The 2pπ level of LiH³⁺ at R = 3 bohr

An electron in ℝ³ has H = −½Δ − 3/r_A − 1/r_B in atomic units, with A and B fixed 3 apart. In ξ = (r_A+r_B)/3 and η = (r_B−r_A)/3, 2pπ has axial angular momentum m = 1, no node in ξ and no node in η. We enclose the 2pπ eigenvalue E.

Bounds are rounded outwards (lower ones down, upper ones up). Gaps and percentages come from the printed numbers, unless stated otherwise.

At R = 0 the level is the 2p state of charge 4, at −2. At large R, 2pπ becomes A's n = 2 parabolic state with n₁ = 0, n₂ = 0, at −9/8. The multipole series −9/8 − 1/R + 2/(3R³) estimates −1.4336, without proof.

With E = −(2/9)p², 2r_Ar_B(H−E) splits into
X = −∂(ξ²−1)∂ + 1/(ξ²−1) + p²(ξ²−1) − 12ξ on ξ > 1 and Y = −∂(1−η²)∂ + 1/(1−η²) + p²(1−η²) − 6η on |η| < 1.
Let α be X's lowest eigenvalue, and β Y's lowest. Both grow with p, and they cancel at the p of 2pπ. So any p and λ with α ≥ λ ≥ −β prove E ≥ −(2/9)p², and the reverse inequalities prove the reverse.

For a lower bound take p = 2.55 and λ = −4.6, and put ν = 12/2p = 40/17 and x = 5.1(ξ−1). Expand in Laguerre functions, f = √x e^(−x/2) Σ cₖLₖ⁽¹⁾(x), whose squared norms go as the binomials C(k+1,1). X is the diagonal 10.2(k+1) − ν(ν−1) − 12, plus D†D with D = x d/dx + x/2 − 23/17, minus 2.55/(x+10.2). D†D is a sum of squares that link neighbouring k. The last term is −1/4 plus more squares, since f²x/(x+10.2) is the minimum of (f−d)² + xd²/10.2 over a second series d with coefficients dₖ. Dropping the squares that reach k ≥ 2 can only lower X + 4.6. It leaves a diagonal tail ≥ 19.7 and this form, exact in the proof and rounded here:
−0.6334c₀² + 19.13c₁² + (0.8529c₀ + 2c₁)² + 0.25(c₀ − d₀)² + 0.5(c₁ − d₁)² + 0.04902(d₀ − d₁)².
Gaussian elimination, here and below on the exact form, gives the pivots 0.299 (d₀), 0.135 (c₀), 0.529 (d₁), 2.09 (c₁). Each negative one counts an eigenvalue under λ, and with no negative pivot, α ≥ −4.6.

On series Σ (2l+1)uₗPₗ⁽¹⁾(η) of associated Legendre functions, Y − 4.6 has the form Σ C(l+1,2)[(2l+1)(l²+l−10.6)uₗ² + 6(l+2)(uₗ−uₗ₊₁)² + 6.5025(l+2)(l+3)(uₗ−uₗ₊₂)²/(2l+3)]. Dropping the squares that reach l ≥ 7 leaves a tail ≥ 45.4 and this symmetric 6×6 band matrix:
l | diagonal | to l+1 | to l+2 | pivot
1 | 7.806 | −18 | −15.61 | 7.81
2 | 76.74 | −72 | −55.74 | 35.2
3 | 456.5 | −180 | −130.1 | 94.3
4 | 1690 | −360 | −248.3 | 296
5 | 4321 | −630 | – | 1733
6 | 9450 | – | – | 8209
With no negative pivot, β ≥ 4.6 and E ≥ −(2/9)(2.55)² ≥ −1.445.

For an upper bound keep every square, but set the coefficients with k ≥ 2 or l ≥ 7 to zero, which can only raise α and β. At p = 2.54, λ = −4.6 and ν = 300/127, X + 4.6 gives
−0.7078c₀² + 18.90c₁² + (0.8622c₀ + 2c₁)² + 2(−0.1378c₁)² + 0.25(c₀ − d₀)² + 0.5(c₁ − d₁)² + 0.04921(d₀ − d₁)² + 0.1476d₁²,
which is about −1.3 at (d₀, c₀, d₁, c₁) = (7, 9, 0, −1), so α < −4.6. Y − 4.6 gives Σ C(l+1,2)[(2l+1)(l²+l−10.6)uₗ² + 6(l+2)(uₗ−uₗ₊₁)² + 6.4516(l+2)(l+3)(uₗ−uₗ₊₂)²/(2l+3)], which is about −2639 at (u₁, u₂, u₃, u₄, u₅, u₆) = (200, 69, 20, 5, 1, 0). So β < 4.6 and E < −1.433.

Keeping N Laguerre and L Legendre terms, and tuning p, gives these bounds on E. The spreads are the distances between the two bounds on α, and on β, at the true p.
N | L | α spread | β spread | lower | upper | gap/(−E) | time
0 | 0 | – | – | −3.95 | none | – | 6 ms
2 | 2 | 0.0002 | 7 | −2.89 | −1.34 | 108% | 10 ms
2 | 4 | 0.0002 | 0.4 | −1.498 | −1.439 | 4.1% | 30 ms
2 | 6 | 0.0002 | 0.002 | −1.44205 | −1.44175 | 0.021% | 9 ms
2 | 8 | 0.0002 | 3×10⁻⁶ | −1.441794 | −1.441764 | 0.0021% | 10 ms
3 | 8 | 2×10⁻⁶ | 3×10⁻⁶ | −1.44177159 | −1.44177092 | 4.6×10⁻⁵% | 10 ms
4 | 10 | 7×10⁻⁸ | 1×10⁻⁹ | −1.4417710101 | −1.4417710017 | 5.8×10⁻⁷% | 10 ms
The first row, with no squares, solves 4p + 6/p − 36/p² = 16.25. With long cuts but one whole group of squares omitted, the bound is −2.40 without p²(1−η²) (66% too low), −1.90 without 6(1−η) (32% too low), −1.510 without D†D (4.7% too low) and −1.4472 without the differences of the dₖ (0.38% too low). The estimate −1.4336 was 0.57% too high.

Uncertified, the eigenfunctions of X and Y for 2pπ have ⟨ξ⟩ = 1.453, ⟨ξ²⟩ = 2.209, ⟨η⟩ = 0.579 and ⟨η²⟩ = 0.422. So ⟨1/r_A⟩ = (2/3)(1.453 + 0.579)/(2.209 − 0.422) = 0.758, ⟨1/r_B⟩ = (2/3)(1.453 − 0.579)/(2.209 − 0.422) = 0.326. Their unrounded values give ⟨−½Δ⟩ = 1.16 and, by the virial theorem, dE/dR = 0.095.

Stretching LiH³⁺ in 2pπ, cuts that reach a gap of 0.01% before rounding give:
R | p | N | L | E
1.5 | 1.4 | 3 | 5 | [−1.6647, −1.6646]
3 | 2.5 | 2 | 7 | [−1.4419, −1.4417]
5 | 4.1 | 2 | 8 | [−1.3212, −1.3210]
8 | 6.3 | 2 | 10 | [−1.2490, −1.2489]
12 | 9.3 | 2 | 12 | [−1.2081, −1.2079]
25 | 19 | 2 | 17 | [−1.1651, −1.1649]